Sums of squares for a spin-½ chain with XIZ, XZX and Z terms

Each site n ∈ ℤ has a spin ½, with Pauli matrices Xₙ, Yₙ, Zₙ, and

H = Σₙ [XₙZₙ₊₂ + 1.5 XₙZₙ₊₁Xₙ₊₂ − 2 Zₙ].

Bound the ground-state energy per site, e, by writing H as a constant plus squares.

Bounds are rounded outwards (lower ones down, upper ones up). Gaps come from the printed numbers, unless stated otherwise.

Term by term, e ≥ −4.5. Anticommuting terms do better: (X₁Z₃ + 1.5X₁Z₂X₃ − 2Z₁)² = 7.25, so e ≥ −√7.25 ≥ −2.693.

A square A†A has a nonnegative mean, and a Pauli string's lies in [−1, 1]. Write ≃ for equality once summed over translates.
A = 10X₁ + 6iY₁ + Z₁ + 3Z₃ + 8Z₂X₃ + 4iZ₂Y₃ has A†A = 226 + 12X₁ − 120Z₁ − 64Z₃ + 24Z₂X₃ + 60X₁Z₃ + 6Z₁Z₃ + 160X₁Z₂X₃ + 48Y₁Z₂Y₃ + 16Z₁Z₂X₃ ≃ 226 + 12X₁ − 184Z₁ + 24Z₁X₂ + 60X₁Z₃ + 6Z₁Z₃ + 160X₁Z₂X₃ + 48Y₁Z₂Y₃ + 16Z₁Z₂X₃.
B = 12 + iY₁ − 5Z₃ + 3X₁Z₃ − 4Z₁Z₃ + 4X₃Z₅ + 6X₃Z₄X₅ has B†B = 247 − 30X₁ + 40Z₁ − 120Z₃ + 64X₁Z₃ − 102Z₁Z₃ + 96X₃Z₅ + 144X₃Z₄X₅ ≃ 247 − 30X₁ − 80Z₁ + 160X₁Z₃ − 102Z₁Z₃ + 144X₁Z₂X₃.
C = 12X₁ + 10iY₁ + Z₁ + 4X₁X₂ + 7Z₂X₃ + 3Z₁Z₃ + X₁Z₂X₃ has C†C = 320 + 34X₁ − 240Z₁ + 96X₂ + 6Z₃ − 80Z₁X₂ + 24Z₂X₃ + 60X₁Z₃ + 168X₁Z₂X₃ − 6Y₁Z₂Y₃ − 6Z₁Z₂X₃ ≃ 320 + 130X₁ − 234Z₁ − 56Z₁X₂ + 60X₁Z₃ + 168X₁Z₂X₃ − 6Y₁Z₂Y₃ − 6Z₁Z₂X₃.
D = 12 − X₁ − 8Z₁ − 6Z₃ + Z₂X₃ + 3X₁Z₃ + 4Z₁Z₃ + 7X₁Z₂X₃ has D†D = 320 − 46X₁ − 240Z₁ − 214Z₃ + 10Z₂X₃ + 84X₁Z₃ + 192Z₁Z₃ + 166X₁Z₂X₃ − 56Y₁Z₂Y₃ − 16Z₁Z₂X₃ ≃ 320 − 46X₁ − 454Z₁ + 10Z₁X₂ + 84X₁Z₃ + 192Z₁Z₃ + 166X₁Z₂X₃ − 56Y₁Z₂Y₃ − 16Z₁Z₂X₃.
The summand of H is then ≃ 0.00251 A†A + 0.00375 B†B + 0.00134 C†C + 0.002 D†D − 2.56231 + 0.00018 X₁ − 0.0166 Z₁ − 0.0052 Z₁X₂ + 0.001 X₁Z₃ − 0.01656 Z₁Z₃ + 0.00128 X₁Z₂X₃ − 0.00044 Y₁Z₂Y₃ − 0.00012 Z₁Z₂X₃, so e ≥ −2.60369, after subtracting the sizes of the leftover strings.

Matrix-product states of bond dimension χ give e ≤ −2.336 (χ = 2), −2.418 (χ = 4) and −2.421 (χ = 8 to 32). From its unrounded means, the best has ⟨A†A⟩ = 12.6, ⟨B†B⟩ = 17.5, ⟨C†C⟩ = 38 and ⟨D†D⟩ = 9.6. With their weights these contribute 0.032 + 0.066 + 0.051 + 0.019 = 0.168 to its excess of about 0.183 over −2.60369, and the leftover strings the rest. The best product state found has −2.189, which puts the correlation energy at about 0.232. Gaps to −2.421 below are fractions of that.

A semidefinite program finds the best squares built from all strings, of limited length, in a window of sites, with leftover terms of H bounded by their size:

most factors | most sites spanned | window | strings | e ≥ | gap | time
1 | 1 | 4 | 13 | −3.737 | 567% | 0.02 s
1 | 1 | 12 | 37 | −3.719 | 559% | 0.04 s
2 | 2 | 4 | 40 | −2.663 | 104% | 0.04 s
2 | 2 | 10 | 112 | −2.513 | 40% | 0.4 s
2 | 3 | 6 | 100 | −2.500 | 34% | 0.3 s
3 | 3 | 4 | 112 | −2.662 | 104% | 0.2 s
3 | 3 | 6 | 208 | −2.495 | 32% | 3 s
2 | 3 | 10 | 184 | −2.459 | 16% | 3 s

So −2.459 ≤ e ≤ −2.421. The lower bound comes from the row (2, 3, 10), by a separate certificate that is not printed. The row (2, 3, 6) falls from −2.500 to −2.509 when the squares may not use Xₙ anywhere, −2.507 without Yₙ, −2.504 without XₙYₙ₊₂, −2.503 without Zₙ and −2.503 without ZₙXₙ₊₁. Dropping XₙXₙ₊₁, XₙXₙ₊₂ or XₙZₙ₊₁ alone widens its unrounded gap by under 2%. Other strings, which it uses no more than these, were not tested.

uncertified mean | best row's optimum | trial state
XₙZₙ₊₂ | −0.260 | −0.250
XₙZₙ₊₁Xₙ₊₂ | −0.440 | −0.359
Zₙ | 0.769 | 0.817
Xₙ | −0.167 | −0.177
ZₙXₙ₊₁ | −0.130 | −0.140
ZₙZₙ₊₂ | 0.715 | 0.763
YₙZₙ₊₁Yₙ₊₂ | 0.293 | 0.283
ZₙZₙ₊₁Xₙ₊₂ | −0.211 | −0.217